Bounds on the spread of a 7a′ hole in cis-HSNO

HSNO is a chain H–S–N–O with dihedral angle τ (0° is cis), with z pointing from S to N and H in the yz plane on the +y side. It has S–H = 1.36 Å, S–N = 1.89 Å, O–N = 1.17 Å, ∠HSN = 96°, ∠ONS = 116° and τ = 0°. Ĥ is the Coulomb Hamiltonian of 18 electrons (14 more are frozen) in 11 orbitals: 7a′² 8a′² 9a′² 10a′² 11a′² 2a″² 12a′² 3a″² 13a′² of Hartree–Fock (RHF) in cc-pVDZ, and the lowest 2 of the 4 virtual combinations closest to the STO-3G space. Its rounded integrals define a finite-basis problem, not the continuum one. Energies are in eV, with totals counted from E(RHF) = −527.327 Eh. The Fock levels are 7a′ −43.31 (59% on O), 8a′ −28.51 (48% on S), 9a′ −24.44 (39% on O), 10a′ −19.32 (42% on O), 11a′ −19.22 (54% on O), 2a″ −17.67 (55% on O), 12a′ −14.51 (65% on S), 3a″ −10.88 (94% on S), 13a′ −10.72, 4a″ 3.83 (58% on N) and 14a′ 5.96 (53% on S). Percentages are uncertified weights of orbitals on atoms and, below, of vectors in excitations i → a of the RHF determinant (only the largest are listed).

ψ is the lowest of 642 ¹A′ states (in Cs). An electron is suddenly removed from 7a′. Bound the probability F(t) that the ion is left less than t above ψ, from k Lanczos steps on the normalized hole state. Their diagonal and off-diagonal elements a_k and b_k are fixed by its first 2k energy moments (ψ comes from an untimed, verified diagonalization). Bounds are rounded outwards. Widths are taken from the printed bounds; other table entries, intermediate steps and diagnostics use unrounded values.

The 7a′ spin orbital has occupation 0.9996, and its hole spreads over 2760 ²A′ states with mean a₁ = 43.461, against Koopmans' 43.31. The variance, b₁² = 6.760², is 32% 7a′ 13a′ → 14a′, 12% 9a′ 2a″ → 4a″ and 12% 7a′ 3a″ → 4a″. By Cantelli, F(35) ≤ 6.760²/(6.760² + 8.461²) ≈ 0.390 and F(59) ≥ 15.539²/(6.760² + 15.539²) ≈ 0.840.

With a₂ = 52.044 and b₂ = 13.456, the orthonormal polynomials at t = 47 are p₁ = 3.539/6.760 = 0.5235 and p₂ = (−5.044×0.5235 − 6.760)/13.456 = −0.6986. So a line at 47 can hold at most 1/(1 + 0.5235² + 0.6986²) ≈ 0.568. It does so when the Lanczos matrix is extended to 3×3 with the diagonal element 47 − 13.456×0.5235/(−0.6986) ≈ 57.1, which gives the rounded weights 0.4026 at 36.6, 0.5675 at 47 and 0.0299 at 69. By the Chebyshev–Markov–Stieltjes inequalities, its weight below t, without and with that line, encloses the true one: F(47) is in [0.402, 0.971]. No gap is needed.

The chain goes on with (a, b) = (55.4, 19.7), (67.9, 31.1), …, and 32 steps take 250 ms. The table bounds F(t), and its last row the most that any cell of a fine partition of the energy axis can hold:
t | k = 1 | k = 2 | k = 4 | k = 8 | k = 16 | k = 32
35 | [0, 0.390] | [0, 0.268] | [0, 0.252] | [0.001, 0.212] | [0.010, 0.172] | [0.030, 0.138]
39 | [0, 0.697] | [0, 0.688] | [0.013, 0.593] | [0.042, 0.502] | [0.080, 0.402] | [0.117, 0.308]
41 | [0, 0.884] | [0.004, 0.858] | [0.049, 0.777] | [0.091, 0.707] | [0.129, 0.628] | [0.176, 0.534]
43 | [0, 0.996] | [0.093, 0.919] | [0.135, 0.891] | [0.188, 0.850] | [0.256, 0.802] | [0.349, 0.733]
45 | [0.049, 1] | [0.253, 0.950] | [0.285, 0.936] | [0.373, 0.902] | [0.473, 0.867] | [0.565, 0.831]
47 | [0.214, 1] | [0.402, 0.971] | [0.456, 0.957] | [0.551, 0.929] | [0.640, 0.897] | [0.719, 0.868]
51 | [0.554, 1] | [0.608, 0.996] | [0.693, 0.980] | [0.745, 0.966] | [0.799, 0.940] | [0.838, 0.911]
59 | [0.840, 1] | [0.851, 1] | [0.884, 0.999] | [0.912, 0.993] | [0.933, 0.988] | [0.950, 0.982]
any one line | ≤ 1 | ≤ 0.87 | ≤ 0.77 | ≤ 0.68 | ≤ 0.57 | ≤ 0.40

Diagonalization (uncertified) finds the main lines 0.023 at 40.96 (4.6% 8a′ 11a′ 3a″ → 4a″ 14a′), 0.034 at 41.37 (6.9% 9a′ 2a″ 12a′ → 4a″ 14a′), 0.020 at 42.33 (3.0% 11a′ 2a″ 12a′ 3a″ → 4a″² 14a′) and 0.021 at 45.38 (3.4% 8a′ 2a″ 12a′ → 4a″ 14a′). The widest interval left, at t = 43, is 0.67 eV from the line at 42.33. At k = 32, the moments prove that no state of the ion holds half of the 7a′ hole, so the orbital picture fails for it.

For each hole, the same bounds on F at a window's two ends bound the weight in it:
hole | occupation | a₁ | b₁ | k | heaviest Ritz line | window | weight in it
7a′ | 1.000 | 43.46 | 6.76 | 32 | 0.371 at 43.31 | 41 to 45 | [0.031, 0.654]
8a′ | 0.997 | 28.37 | 5.65 | 32 | 0.427 at 25.14 | 23 to 27 | [0.310, 0.662]
9a′ | 0.998 | 24.53 | 6.27 | 32 | 0.352 at 22.70 | 21 to 25 | [0.287, 0.702]
10a′ | 0.993 | 19.53 | 5.76 | 32 | 0.374 at 16.63 | 15 to 19 | [0.500, 0.790]
11a′ | 0.996 | 19.36 | 6.45 | 32 | 0.539 at 15.63 | 14 to 18 | [0.562, 0.673]
2a″ | 0.963 | 18.81 | 5.86 | 32 | 0.414 at 15.21 | 13 to 17 | [0.429, 0.590]
12a′ | 0.999 | 14.32 | 3.59 | 32 | 0.594 at 13.28 | 11 to 15 | [0.887, 0.892]
3a″ | 0.988 | 10.79 | 3.53 | 32 | 0.932 at 9.96 | 8 to 12 | [0.931, 0.932]
13a′ | 0.972 | 11.12 | 5.61 | 32 | 0.900 at 9.66 | 8 to 12 | [0.899, 0.900]